Counting the levels of a Coulomb potential with a Gaussian core

In the continuum in three dimensions, H = −½∇² + V(r) in atomic units, with V(r) = −1/r + 10e^(−r²). For E = −0.01, −0.02 and −0.04, limit the number N(ℓ) of levels below E with angular momentum ℓ, and the total Σ(2ℓ + 1)N(ℓ).

Limits and their constants are rounded outwards to the digits shown (lower ones down, upper ones up), before being turned into whole counts; bounds on q may have an extra margin. The tables' limits and the percentages come from the printed numbers.

In t = ln r, N(ℓ) counts the levels of −d²/dt² − q below −λ², where λ = ℓ + ½ and q = r²(E − V)/0.5. At E = −0.01, q = 2r − 0.02r² − 20r²e^(−r²), which peaks at r ≈ 50 and vanishes at 0.101, 1.69 and 100. As q ≤ 50.01 ≤ 7.5², only ℓ ≤ 6 can count (Hardy). Each nodal interval needs its own share of ∫q₊^p dt, where q₊ = max(q, 0) (Bargmann for p = 1, otherwise Glaser–Martin–Grosse–Thirring):
∫q₊ dt ≈ 96.174, times 1/2, gives N ≤ 48.09/λ
∫q₊² dt ≈ 3324.5, times 3/16, gives N ≤ 623.4/λ³
∫q₊⁴ dt ≈ 5714200, times 945/8192, gives N ≤ 659200/λ⁷
Solvable wells in t, with y ∝ r^b, give both limits. Morse's c + A(2y − y²) has ⌈(√A − √(λ² − c))/|b| − ½⌉ levels. A negative count means none. Interval arithmetic proves:
(a) Aimed at ℓ = 0, y = r/50 allows q ≥ −8.01 + 58(2y − y²), so N ≥ ⌈7.115 − √(λ² + 8.01)⌉.
(b) Aimed at ℓ = 0, y = r/50 allows q ≤ 50(2y − y²), so N ≤ ⌈6.572 − λ⌉.
The table has the three integral limits that depend on λ, which are to be rounded down, and the lettered ones, which are to be rounded up. Then come the range that all the limits prove, and the true N from a validated node count.
ℓ | p=1 | p=2 | p=4 | (a) | (b) | proved | N
0 | 96.2 | 4990 | 84400000 | 4.24 | 6.08 | 5–7 | 6
1 | 32.1 | 185 | 38600 | 3.91 | 5.08 | 4–6 | 5
2 | 19.3 | 39.9 | 1090 | 3.33 | 4.08 | 4–5 | 5
3 | 13.8 | 14.6 | 103 | 2.61 | 3.08 | 3–4 | 4
4 | 10.7 | 6.85 | 17.7 | 1.79 | 2.08 | 2–3 | 3
5 | 8.75 | 3.75 | 4.33 | 0.92 | 1.08 | 1–2 | 2
6 | 7.40 | 2.28 | 1.35 | 0.02 | 0.08 | 1 | 1
The total, 136, is bracketed by 5 + 12 + 20 + 21 + 18 + 11 + 13 = 100 and 7 + 18 + 25 + 28 + 27 + 22 + 13 = 140. For ℓ ≤ 6, Bargmann alone allows 647, and all the integrals 478. Numerically, as λ rises from ½, N drops at λ ≈ 1.29, 2.56, 3.57, 4.57, 5.57 and 6.57. These have Σλ ≈ 24.13 and Σλ³ ≈ 616.3, which are 50% and 99% of their Lieb–Thirring limits, 48.09 and 623.4.

At E = −0.02, q = 2r − 0.04r² − 20r²e^(−r²), which peaks at r ≈ 25 and vanishes at 0.101, 1.69 and 50.0. As q ≤ 25.01 ≤ 5.5², only ℓ ≤ 4 can count. The integrals are about 46.203, 824.68 and 357040, so N ≤ 23.11/λ, 154.7/λ³ and 41190/λ⁷.
(a) Aimed at ℓ = 0, y = r/25 allows q ≥ −8.01 + 33(2y − y²), so N ≥ ⌈5.244 − √(λ² + 8.01)⌉.
(b) Aimed at ℓ = 0, y = r/25 allows q ≤ 25(2y − y²), so N ≤ ⌈4.500 − λ⌉.
ℓ | p=1 | p=2 | p=4 | (a) | (b) | proved | N
0 | 46.3 | 1240 | 5280000 | 2.36 | 4.00 | 3–4 | 4
1 | 15.5 | 45.9 | 2420 | 2.04 | 3.00 | 3 | 3
2 | 9.25 | 9.91 | 67.5 | 1.46 | 2.00 | 2 | 2
3 | 6.61 | 3.61 | 6.41 | 0.74 | 1.00 | 1 | 1
4 | 5.14 | 1.70 | 1.11 | −0.08 | 0.00 | 0 | 0
The total, 30, is bracketed by 3 + 9 + 10 + 7 = 29 and 4 + 9 + 10 + 7 = 30.

At E = −0.04, q = 2r − 0.08r² − 20r²e^(−r²), which peaks at r ≈ 12 and vanishes at 0.101, 1.70 and 25.0. As q ≤ 12.51 ≤ 4.5², only ℓ ≤ 3 can count. The integrals are about 21.260003, 200.1065 and 22235, so N ≤ 10.64/λ, 37.52/λ³ and 2565/λ⁷.
(a) Aimed at ℓ = 0, y = r/12 allows q ≥ −8.83 + 21(2y − y²), so N ≥ ⌈4.082 − √(λ² + 8.83)⌉.
(b) Aimed at ℓ = 0, y = r/14 allows q ≤ 14(2y − y²), so N ≤ ⌈3.242 − λ⌉.
ℓ | p=1 | p=2 | p=4 | (a) | (b) | proved | N
0 | 21.3 | 301 | 329000 | 1.06 | 2.75 | 2–3 | 2
1 | 7.10 | 11.2 | 151 | 0.75 | 1.75 | 1–2 | 2
2 | 4.26 | 2.41 | 4.21 | 0.19 | 0.75 | 1 | 1
3 | 3.04 | 0.88 | 0.40 | −0.51 | −0.25 | 0 | 0
The total, 13, is bracketed by 2 + 3 + 5 = 10 and 3 + 6 + 5 = 14.